Three lower bounds compared for a cosh-type well on the line

(a) A particle on the line has H = −d²/dx² + V with V = (1/2) cosh²x − 4 sech²x (ħ²/2m = 1). E₀ is its lowest energy. Bound E₀ by a solvable potential, by a factorization and by Temple's inequality.
(b) As in (a), with V = cosh²x − 4 sech²x.

Bounds are rounded outwards (lower ones down, upper ones up), and energy variances are rounded up. Gaps, percentages and ratios of misses come from the rounded numbers as printed.

(a) The ground state has no node, so work among even states. Put y = sech²x ∈ (0, 1], so that y′ = −2y tanh x, tanh²x = 1 − y and V = 1/(2y) − 4y.

The Pöschl–Teller potential V₀ = −77y/16 has levels eₙ = −(7/4 − 2n)² for n < 7/8, and a continuum from 0. Since
  y(V − V₀ − 19/15) = 1/2 − 19y/15 + 13y²/16 = (13/16)(y − 152/195)² + 37/5850 ≥ 0
min–max gives E₀ ≥ −49/16 + 19/15 = −431/240.

For real W(x), integrating ‖ψ′ + Wψ‖² by parts gives H = A†A + U, with A = d/dx + W and U = V + W′ − W². As A†A ≥ 0, E₀ ≥ inf U, and a number lies under U if the difference can be written with no negative term. With W = (a + by) tanh x, U = 1/(2y) − a² + (a² − 2ab + a − 2b − 4)y + (2ab − b² + 3b)y² + b²y³, and inf U is largest near a = 2.01 and b = −0.239. For W = (61/30 − 4y/15) tanh x,
  W′ = 77y/30 − 4y²/5 and W² = 3721/900 − 4697y/900 + 52y²/45 − 16y³/225
  U = 1/(2y) − 3721/900 + 3407y/900 − 88y²/45 + 16y³/225
  y(U + 26/15) = 1/2 − 2161y/900 + 3407y²/900 − 88y³/45 + 16y⁴/225 = (1 − y)[(y − 1/2)²(41/24 − 16y/225) + (21/200)(y − 5/6)²] ≥ 0
so E₀ ≥ −26/15 > −1.7334.

Let E₁ be the next level in this sector. The Pöschl–Teller potential V₀ = −12y has levels eₙ = −(3 − 2n)² for n < 3/2, and a continuum from 0. Since
  y(V − V₀ − 4) = 1/2 − 4y + 8y² = 8(y − 1/4)² ≥ 0
min–max gives E₁ ≥ −1 + 4 = 3. If E₁ ≥ ρ, then (H − E₀)(H − ρ) ≥ 0, so a state of mean energy η < ρ and variance σ² gives Temple's bounds η − σ²/(ρ − η) ≤ E₀ ≤ η.

For ψ = (1 − y/3)φ with φ = (sech x)^(5/2), (H + 2)ψ = (1/(2y) − 53/12 + 65y/6 − 83y²/12)φ. Averaging over the normalized φ², ⟨yⁿ⁺¹⟩/⟨yⁿ⟩ = (2n + 5)/(2(n + 3)), so ⟨1/y²⟩ = 8/3, ⟨1/y⟩ = 4/3, ⟨y⟩ = 5/6, ⟨y²⟩ = 35/48, ⟨y³⟩ = 21/32 and ⟨y⁴⟩ = 77/128. Then
  ‖ψ‖² = ⟨1 − 2y/3 + y²/9⟩ = 1 − 5/9 + 35/432 = 227/432
  (ψ, (H + 2)ψ) = ⟨1/(2y) − 55/12 + 443y/36 − 379y²/36 + 83y³/36⟩ = 2/3 − 55/12 + 2215/216 − 13265/1728 + 581/384 = 67/384
  ‖(H + 2)ψ‖² = ⟨1/(4y²) − 53/(12y) + 4369/144 − 1847y/18 + 4283y²/24 − 5395y³/36 + 6889y⁴/144⟩ = 2/3 − 53/9 + 4369/144 − 9235/108 + 149905/1152 − 37765/384 + 530453/18432 = 9247/55296
so η = −2 + (67/384)/(227/432) = −3029/1816 and σ² = (9247/55296)/(227/432) − (603/1816)² < 0.208. Thus E₀ ≥ −3029/1816 − 0.208/(3 + 3029/1816) > −1.7126.

So −1.7126 ≤ E₀ ≤ −1.6679, a gap of 2.4% of the zero-point energy (1.83). Numerically (uncertified) E₀ ≈ −1.67415. On the same scale the lower bounds −1.7959, −1.7334 and −1.7126 miss it by 6.7%, 3.2% and 2.1%, and the upper by 0.34%. Here Temple's inequality comes 0.05925/0.03845 ≈ 1.5 times closer than the factorization.

(b) Put y = sech²x ∈ (0, 1], so that y′ = −2y tanh x, tanh²x = 1 − y and V = 1/y − 4y.

The Pöschl–Teller potential V₀ = −6y has levels eₙ = −(2 − 2n)² for n < 1, and a continuum from 0. Since
  y(V − V₀ − 113/40) = 1 − 113y/40 + 2y² = 2(y − 113/160)² + 31/12800 ≥ 0
min–max gives E₀ ≥ −4 + 113/40 = −47/40.

With W = (a + by) tanh x, U = 1/y − a² + (a² − 2ab + a − 2b − 4)y + (2ab − b² + 3b)y² + b²y³, and inf U is largest near a = 2.35 and b = −0.404. For W = (19/8 − 7y/16) tanh x,
  W′ = 13y/4 − 21y²/16 and W² = 361/64 − 247y/32 + 581y²/256 − 49y³/256
  U = 1/y − 361/64 + 223y/32 − 917y²/256 + 49y³/256
  y(U + 17/16) = 1 − 293y/64 + 223y²/32 − 917y³/256 + 49y⁴/256 = (1 − y)[(y − 2/3)²(109/96 − 49y/256) + 2(y − 95/192)² + 317/55296] ≥ 0
so E₀ ≥ −17/16 > −1.063.

The Pöschl–Teller potential V₀ = −12y has levels eₙ = −(3 − 2n)² for n < 3/2, and a continuum from 0. Since
  y(V − V₀ − 28/5) = 1 − 28y/5 + 8y² = 8(y − 7/20)² + 1/50 ≥ 0
min–max gives E₁ ≥ −1 + 28/5 = 23/5.

For ψ = (1 − y/4)φ with φ = sech³x, (H + 1)ψ = (1/y − 33/4 + 14y − 13y²/2)φ. Averaging over the normalized φ², ⟨yⁿ⁺¹⟩/⟨yⁿ⟩ = 2(n + 3)/(2n + 7), so ⟨1/y²⟩ = 15/8, ⟨1/y⟩ = 5/4, ⟨y⟩ = 6/7, ⟨y²⟩ = 16/21, ⟨y³⟩ = 160/231 and ⟨y⁴⟩ = 640/1001. Then
  ‖ψ‖² = ⟨1 − y/2 + y²/16⟩ = 1 − 3/7 + 1/21 = 13/21
  (ψ, (H + 1)ψ) = ⟨1/y − 17/2 + 257y/16 − 10y² + 13y³/8⟩ = 5/4 − 17/2 + 771/56 − 160/21 + 260/231 = 15/616
  ‖(H + 1)ψ‖² = ⟨1/y² − 33/(2y) + 1537/16 − 244y + 1213y²/4 − 182y³ + 169y⁴/4⟩ = 15/8 − 165/8 + 1537/16 − 1464/7 + 4852/21 − 4160/33 + 2080/77 = 19/112
so η = −1 + (15/616)/(13/21) = −1099/1144 and σ² = (19/112)/(13/21) − (45/1144)² < 0.273. Thus E₀ ≥ −1099/1144 − 0.273/(23/5 + 1099/1144) > −1.010.

So −1.010 ≤ E₀ ≤ −0.960, a gap of 2.5% of the zero-point energy (2.02). Numerically (uncertified) E₀ ≈ −0.9843. On the same scale the lower bounds −1.175, −1.063 and −1.010 miss it by 9.4%, 3.9% and 1.3%, and the upper by 1.2%. Here Temple's inequality comes 0.0787/0.0257 ≈ 3.1 times closer than the factorization.